The 2sσ level of NHe⁸⁺ at R = 0.8 bohr

An electron in ℝ³ has H = −½Δ − 7/r_A − 2/r_B in atomic units, with A and B fixed 0.8 apart. In ξ = (r_A+r_B)/0.8 and η = (r_B−r_A)/0.8, 2sσ has axial angular momentum m = 0, one node in ξ and no node in η. We enclose the 2sσ eigenvalue E.

Bounds are rounded outwards (lower ones down, upper ones up). Gaps and percentages come from the printed numbers, unless stated otherwise.

At R = 0 the level is the 2s state of charge 9, at −81/8. At large R, 2sσ becomes A's n = 2 parabolic state with n₁ = 1, n₂ = 0, at −49/8.

With E = −(25/8)p², 2r_Ar_B(H−E) splits into
X = −∂(ξ²−1)∂ + p²(ξ²−1) − 7.2ξ on ξ > 1 and Y = −∂(1−η²)∂ + p²(1−η²) − 4η on |η| < 1.
Let α be X's second eigenvalue, and β Y's lowest. Both grow with p, and they cancel at the p of 2sσ. So any p and λ with α ≥ λ ≥ −β prove E ≥ −(25/8)p², and the reverse inequalities prove the reverse.

For a lower bound take p = 1.58 and λ = 0.68, and put ν = 7.2/2p = 180/79 and x = 3.16(ξ−1). Expand in Laguerre functions, f = e^(−x/2) Σ cₖLₖ(x). X is the diagonal 6.32(k+1/2) − ν(ν−1) − 7.2, plus D†D with D = x d/dx + x/2 − 101/79. D†D is a sum of squares that link neighbouring k. Dropping the squares that reach k ≥ 3 can only lower X − 0.68. It leaves a diagonal tail ≥ 11.3 and this form, exact in the proof and rounded here:
−7.633c₀² − 1.313c₁² + 5.007c₂² + (1.278c₀ + c₁)² + (0.2785c₁ + 2c₂)².
Gaussian elimination, here and below on the exact form, gives the pivots −6.00 (c₀), 0.0370 (c₁), 0.633 (c₂). Each negative one counts an eigenvalue under λ, and with one negative pivot, α ≥ 0.68.

On series Σ (2l+1)uₗPₗ(η) of Legendre polynomials, Y + 0.68 has the form Σ [(2l+1)(l²+l−3.32)uₗ² + 4(l+1)(uₗ−uₗ₊₁)² + 2.4964(l+1)(l+2)(uₗ−uₗ₊₂)²/(2l+3)]. Dropping the squares that reach l ≥ 4 leaves a tail ≥ 16.68 and this symmetric 4×4 band matrix:
l | diagonal | to l+1 | to l+2 | pivot
0 | 2.344 | −4 | −1.664 | 2.34
1 | 11.04 | −8 | −2.996 | 4.21
2 | 35.06 | −12 | – | 5.98
3 | 75.76 | – | – | 8.61
With no negative pivot, β ≥ −0.68 and E ≥ −(25/8)(1.58)² ≥ −7.802.

For an upper bound keep every square, but set the coefficients with k ≥ 3 or l ≥ 4 to zero, which can only raise α and β. At p = 1.57, λ = 0.59 and ν = 360/157, X − 0.59 gives
−7.615c₀² − 1.335c₁² + 4.945c₂² + (1.293c₀ + c₁)² + (0.2930c₁ + 2c₂)² + (−0.7070c₂)²,
with pivots −5.94 (c₀), 0.0323 (c₁), −1.18 (c₂), so α < 0.59. Y + 0.59 gives Σ [(2l+1)(l²+l−3.41)uₗ² + 4(l+1)(uₗ−uₗ₊₁)² + 2.4649(l+1)(l+2)(uₗ−uₗ₊₂)²/(2l+3)], which is about −5.7 at (u₀, u₁, u₂, u₃) = (24, 12, 4, 1). So β < −0.59 and E < −7.702.

Keeping N Laguerre and L Legendre terms, and tuning p, gives these bounds on E. The spreads are the distances between the two bounds on α, and on β, at the true p.
N | L | α spread | β spread | lower | upper | gap/(−E) | time
0 | 0 | – | – | −13.5 | none | – | 6 ms
3 | 2 | 0.002 | 3 | −10.1 | −7.2 | 38% | 9 ms
3 | 4 | 0.002 | 0.08 | −7.789 | −7.714 | 0.97% | 8 ms
3 | 6 | 0.002 | 0.0002 | −7.7198 | −7.7179 | 0.025% | 60 ms
4 | 6 | 0.0001 | 0.0002 | −7.71883 | −7.71857 | 0.0034% | 7 ms
5 | 8 | 9×10⁻⁶ | 7×10⁻⁸ | −7.7186235 | −7.7186155 | 0.00010% | 6 ms
6 | 8 | 1×10⁻⁶ | 7×10⁻⁸ | −7.71861923 | −7.71861830 | 1.2×10⁻⁵% | 6 ms
8 | 8 | 2×10⁻⁸ | 7×10⁻⁸ | −7.718618720 | −7.718618639 | 1.0×10⁻⁶% | 7 ms
The first row, with no squares, solves 6p + 3.6/p − 12.96/p² = 11.2. With long cuts but one whole group of squares omitted, the bound is −9.40 without 4(1−η) (22% too low), −8.90 without p²(1−η²) (15% too low) and −8.85 without D†D (15% too low).

Uncertified, the eigenfunctions of X and Y for 2sσ have ⟨ξ⟩ = 1.872, ⟨ξ²⟩ = 4.128, ⟨η⟩ = 0.716 and ⟨η²⟩ = 0.588. So ⟨1/r_A⟩ = (5/2)(1.872 + 0.716)/(4.128 − 0.588) = 1.83, ⟨1/r_B⟩ = (5/2)(1.872 − 0.716)/(4.128 − 0.588) = 0.816. Their unrounded values give ⟨−½Δ⟩ = 6.71 and, by the virial theorem, dE/dR = 1.3.

Changing the number of ξ nodes from 1, cuts that reach a gap of 0.01% before rounding give:
level | ξ, η nodes | p | N | L | E
1sσ | 0, 0 | 2.9 | 2 | 8 | [−27.012, −27.010]
2sσ | 1, 0 | 1.6 | 4 | 6 | [−7.7189, −7.7185]
3sσ | 2, 0 | 1.1 | 5 | 6 | [−3.6997, −3.6994]
4sσ | 3, 0 | 0.83 | 7 | 5 | [−2.1746, −2.1744]
5sσ | 4, 0 | 0.68 | 12 | 5 | [−1.4315, −1.4314]
Written as −81/(2(n−δ)²), their midpoints have the quantum defects δ ≈ −0.224, −0.291, −0.309, −0.316 and −0.319.